Density-matrix bounds for BiH₂⁻ as its Bi–H bonds stretch, (8e, 6o)

The model geometry is C2v, with these bond lengths in Å: each Bi–H 1.82. Angle: H1–Bi–H2 90°. From there Bi–H1 and Bi–H2 are set to r = 1.5, 1.82, 2.2, 2.6, 3.1, 3.6 and 4.6 Å, the pieces moving rigidly. At each point H is the Coulomb Hamiltonian of 8 electrons in the 6 natural orbitals of a ¹A₁ CASSCF/def2-SVP (core potential on Bi) solution, with 9 inner orbitals (4 a₁, 1 a₂, 2 b₁, 2 b₂) kept full. This finite model is defined by its integrals in double precision, and its lower bounds say nothing about the continuum.

Orbitals at 1.82 Å (C2v labels; main atomic weights):
1 (b₁): Bi 6pπ
2 (a₁): Bi 6s
3 (a₁): σ(Bi–H); Bi 6p 52%, H 1s 46%
4 (b₂): σ(Bi–H); H 1s 59%, Bi 6p 40%
5 (b₂): σ*(Bi–H); Bi 6p 58%, H 1s 41%
6 (a₁): σ*(Bi–H); H 1s 44%, Bi 6p 44%

E(r) is H's lowest singlet eigenvalue, in millihartree (mEh) from −214.688 hartree. The correlation energy will mean its depth below the restricted Hartree–Fock solution of H that is reached from Φ, the closed-shell determinant of these orbitals with most weight in that state. How do the lower bounds hold up along this path, and do MP2 or coupled cluster fall below them?

Energy bounds are rounded outwards (lower ones down, upper ones up), and MP2, CCSD and CCSD(T) energies towards E. The bounds' gaps, and the percentages that follow, come from the printed numbers, and are rounded up where marked ≤.

⟨H⟩ is linear in the one- and two-electron density matrices (the moments), so its minimum under conditions that every state obeys is a lower bound, here certified in interval arithmetic. The minimizing moments are called the optimum. With annihilators a, occupations n = a†a and their total N, ⟨B†B⟩ ≥ 0 for any linear combination B of monomials aa (D), a†a† (Q) or a†a (G). For aaa (T1) or a†aa (T2), the three-electron terms cancel in ⟨B†B + BB†⟩ ≥ 0. The moments are spin-invariant, and obey the sum rules ⟨X(N − 8)⟩ = ⟨XS_z⟩ = 0 for X = 1 or a†a.

Full CI gives the trial state Ψ (¹A₁), which is numerically exact, so the gaps below are the lower bounds' own slack.
r | natural occupations | weight of Φ | correlation energy | E ≤
1.5 Å | 2.00 2.00 1.98 1.98 0.03 0.02 | 0.98 | 29.1 | 34.899
1.82 Å | 2.00 2.00 1.96 1.96 0.04 0.04 | 0.96 | 38.4 | −38.458
2.2 Å | 2.00 2.00 1.92 1.92 0.08 0.08 | 0.92 | 53.6 | −14.948
2.6 Å | 2.00 2.00 1.85 1.85 0.15 0.15 | 0.86 | 74.6 | 32.634
3.1 Å | 2.00 2.00 1.72 1.71 0.29 0.29 | 0.73 | 110 | 81.161
3.6 Å | 2.00 2.00 1.51 1.51 0.49 0.49 | 0.56 | 156 | 108.907
4.6 Å | 2.00 2.00 1.16 1.16 0.84 0.84 | 0.29 | 246 | 124.683

Lower bounds, with each gap as a share of the correlation energy:
r | DQ | DQG | DQG+T1 | DQG+T1+T2
1.5 Å | 18.45 (57%) | 34.153 (2.6%) | 34.634 (0.91%) | 34.897 (≤ 0.0069%)
1.82 Å | −51.10 (33%) | −39.188 (1.9%) | −38.790 (0.86%) | −38.461 (0.0078%)
2.2 Å | −32.10 (32%) | −16.089 (2.1%) | −15.391 (0.83%) | −14.954 (0.011%)
2.6 Å | 5.8 (36%) | 30.855 (2.4%) | 31.950 (0.92%) | 32.614 (0.027%)
3.1 Å | 32.1 (45%) | 78.01 (2.9%) | 79.933 (1.1%) | 81.064 (0.088%)
3.6 Å | 10.0 (63%) | 104.79 (2.6%) | 107.438 (0.94%) | 108.733 (0.11%)
4.6 Å | −8.3 (54%) | 123.310 (0.56%) | 124.451 (0.094%) | 124.648 (0.014%)
mean seconds | 0.05 | 0.09 | 0.1 | 0.5

Next is the DQG optimum, uncertified. An eigenvalue is the least value of a condition's mean square over B with coefficients of norm 1 (– if above −10⁻⁵). At 4.6 Å another singlet is so close that the optimum may resemble a mixture of states.
r | DQG gap | largest difference from Ψ's occupations | T1 eigenvalue | T2 eigenvalue | gap closed by T1
1.5 Å | 0.746 | 0.0012 | −0.0014 | −0.0027 | 64%
1.82 Å | 0.730 | 0.0023 | −0.0013 | −0.0026 | 55%
2.2 Å | 1.141 | 0.0040 | −0.0024 | −0.0049 | 61%
2.6 Å | 1.779 | 0.0070 | −0.0060 | −0.012 | 62%
3.1 Å | 3.151 | 0.014 | −0.021 | −0.041 | 61%
3.6 Å | 4.117 | 0.023 | −0.040 | −0.076 | 64%
4.6 Å | 1.373 | 0.055 | −0.072 | −0.12 | 83%

At 1.82 Å, Ψ has the leading weights |222200⟩ 0.959, |221111⟩ 0.018, |222020⟩ 0.0071 (digits are occupations of that point's natural orbitals, in order). The DQG optimum violates T2, for example on orbitals 3, 4 [σ(Bi–H)] and 5, 6 [σ*(Bi–H)]. Take B₁ = a†₅↓a₆↑a₄↓ and B₂ = a†₆↓a₆↑a₃↓ (braces are anticommutators).
rounded mean of | Ψ | DQG
{B₁†, B₁} = n₄↓(1−n₅↓)n₆↑ + (1−n₄↓)n₅↓(1−n₆↑) = n₅↓ − n₄↓n₅↓ + n₄↓n₆↑ − n₅↓n₆↑ | 0.0126 | 0.0140
{B₂†, B₂} = n₃↓n₆↑(1−n₆↓) + (1−n₃↓)(1−n₆↑)n₆↓ | 0.0086 | 0.0055
{B₁†, B₂} = −[n₆↑ + (1−n₆↑)]a†₄↓a†₆↓a₅↓a₃↓ = −a†₄↓a†₆↓a₅↓a₃↓ | 0.0101 | 0.0100
In the last column the cross term's size exceeds the Cauchy–Schwarz limit √(0.0140×0.0055) = 0.0088. For B = B₁ − 2B₂, ⟨B†B + BB†⟩ = 0.0140 + 4×0.0055 − 4×0.0100 = −0.0040, against 0.0066 in Ψ. Alone, this 2×2 block gives E ≥ −39.123, closing 8.9% of the gap.

That optimum also violates T1, for example on orbitals 3, 4 [σ(Bi–H)] and 6 [σ*(Bi–H)]. Take B₁ = a₆↑a₄↓a₄↑ and B₂ = a₆↑a₃↓a₃↑.
rounded mean of | Ψ | DQG
{B₁†, B₁} = n₄↑n₄↓n₆↑ + (1−n₄↑)(1−n₄↓)(1−n₆↑) = 1 − n₄↑ − n₄↓ − n₆↑ + n₄↑n₄↓ + n₄↑n₆↑ + n₄↓n₆↑ | 0.0125 | 0.0142
{B₂†, B₂} = n₃↑n₃↓n₆↑ + (1−n₃↑)(1−n₃↓)(1−n₆↑) | 0.0093 | 0.0060
{B₁†, B₂} = [n₆↑ + (1−n₆↑)]a†₄↑a†₄↓a₃↓a₃↑ = a†₄↑a†₄↓a₃↓a₃↑ | 0.0103 | 0.0101
In the last column the cross term's size exceeds the Cauchy–Schwarz limit √(0.0142×0.0060) = 0.0092. For B = 2B₁ − 3B₂, ⟨B†B + BB†⟩ = 4×0.0142 + 9×0.0060 − 12×0.0101 = −0.0104, against 0.0101 in Ψ. Alone, this 2×2 block gives E ≥ −39.141, closing 6.4% of the gap.

At 3.6 Å, where the DQG gap is largest in mEh, Ψ has the leading weights |222200⟩ 0.561, |221111⟩ 0.180, |222020⟩ 0.092. The DQG optimum violates T2, for example on orbitals 3 [σ(Bi–H)] and 5, 6 [σ*(Bi–H)]. Take B₁ = a†₆↓a₅↑a₃↑ and B₂ = a†₅↓a₆↑a₃↑.
rounded mean of | Ψ | DQG
{B₁†, B₁} = n₃↑n₅↑(1−n₆↓) + (1−n₃↑)(1−n₅↑)n₆↓ = n₆↓ + n₃↑n₅↑ − n₃↑n₆↓ − n₅↑n₆↓ | 0.184 | 0.182
{B₂†, B₂} = n₃↑(1−n₅↓)n₆↑ + (1−n₃↑)n₅↓(1−n₆↑) | 0.025 | 0.000
{B₁†, B₂} = −[n₃↑ + (1−n₃↑)]a†₅↑a†₅↓a₆↓a₆↑ = −a†₅↑a†₅↓a₆↓a₆↑ | −0.068 | −0.080
For B = B₁ + 2B₂, the last column gives ⟨B†B + BB†⟩ = 0.182 + 4×0.000 − 4×0.080 = −0.138, against 0.012 in Ψ. Alone, this 2×2 block gives E ≥ 105.35, closing 14% of the gap.

That optimum also violates T1, for example on orbitals 4 [σ(Bi–H)] and 5, 6 [σ*(Bi–H)]. Take B₁ = a₆↓a₆↑a₄↑ and B₂ = a₅↓a₅↑a₄↑.
rounded mean of | Ψ | DQG
{B₁†, B₁} = n₄↑n₆↑n₆↓ + (1−n₄↑)(1−n₆↑)(1−n₆↓) = 1 − n₄↑ − n₆↑ − n₆↓ + n₄↑n₆↑ + n₄↑n₆↓ + n₆↑n₆↓ | 0.184 | 0.185
{B₂†, B₂} = n₄↑n₅↑n₅↓ + (1−n₄↑)(1−n₅↑)(1−n₅↓) | 0.026 | 0.004
{B₁†, B₂} = [n₄↑ + (1−n₄↑)]a†₆↑a†₆↓a₅↓a₅↑ = a†₆↑a†₆↓a₅↓a₅↑ | 0.068 | 0.080
In the last column the cross term's size exceeds the Cauchy–Schwarz limit √(0.185×0.004) = 0.027. For B = B₁ − 2B₂, ⟨B†B + BB†⟩ = 0.185 + 4×0.004 − 4×0.080 = −0.119, against 0.016 in Ψ. Alone, this 2×2 block gives E ≥ 105.21, closing 10% of the gap.

At 4.6 Å, Ψ has the leading weights |222200⟩ 0.286, |221111⟩ 0.242, |222020⟩ 0.172. The DQG optimum violates T2, for example on orbitals 3 [σ(Bi–H)] and 5, 6 [σ*(Bi–H)]. Take B₁ = a†₆↓a₅↑a₃↓ and B₂ = a†₅↓a₆↑a₃↓.
rounded mean of | Ψ | DQG
{B₁†, B₁} = n₃↓n₅↑(1−n₆↓) + (1−n₃↓)(1−n₅↑)n₆↓ = n₆↓ + n₃↓n₅↑ − n₃↓n₆↓ − n₅↑n₆↓ | 0.378 | 0.236
{B₂†, B₂} = n₃↓(1−n₅↓)n₆↑ + (1−n₃↓)n₅↓(1−n₆↑) | 0.035 | −0.009
{B₁†, B₂} = −[n₃↓ + (1−n₃↓)]a†₅↑a†₅↓a₆↓a₆↑ = −a†₅↑a†₅↓a₆↓a₆↑ | −0.019 | −0.106
The last column's −0.009 for B₂ is already impossible, and the cross term makes it worse. For B = B₁ + 2B₂, ⟨B†B + BB†⟩ = 0.236 − 4×0.009 − 4×0.106 = −0.224, against 0.442 in Ψ. Alone, this 2×2 block, the better of two tried, gives E ≥ 123.519, closing 15% of the gap.

MP2, CCSD (iterated from the CISD amplitudes) and CCSD(T) are floating-point values for the same H, on the restricted Hartree–Fock solution that Φ relaxes to. A value below a lower bound is marked with the first rung that shows it. A – means that the method was not run, the reference being too poor, or did not converge. Unmarked values lie above E.
r | HOMO–LUMO gap (hartree) | MP2 | CCSD | CCSD(T)
1.5 Å | 0.70 | 44.0 | 34.932 | 34.908
1.82 Å | 0.55 | −24.6 | −38.417 | −38.448
2.2 Å | 0.42 | 6.8 | −14.930 | −14.962 < DQG+T1+T2
2.6 Å | 0.35 | 65.5 | 32.524 < DQG+T1+T2 | 32.481 < DQG+T1+T2
3.1 Å | 0.29 | 131.7 | 80.17 < DQG+T1+T2 | 80.20 < DQG+T1+T2
3.6 Å | 0.24 | 178.8 | 103.7 < DQG | 104.4 < DQG
4.6 Å | 0.15 | 203.8 | – | –
CCSD(T) is below this H's exact energy at 2.2 Å, 2.6 Å, 3.1 Å and 3.6 Å, at 3.6 Å by at least 108.733 − 104.4 = 4.333 mEh (2.8% of the correlation energy). CCSD is below this H's exact energy at 2.6 Å, 3.1 Å and 3.6 Å, at 3.6 Å by at least 108.733 − 103.7 = 5.033 mEh (3.2% of the correlation energy).

One point's lower bound and another's upper bound enclose E(4.6 Å) − E(1.82 Å), which the trial energies put at 163.141.
conditions | at least | at most | width over that
DQG | 123.310 − (−38.458) = 161.768 | 124.683 − (−39.188) = 163.871 | 1.3%
DQG+T1 | 124.451 − (−38.458) = 162.909 | 124.683 − (−38.790) = 163.473 | 0.35%
DQG+T1+T2 | 124.648 − (−38.458) = 163.106 | 124.683 − (−38.461) = 163.144 | 0.023%
DQ proves that 1.82 Å is the lowest of these points in this orbital space.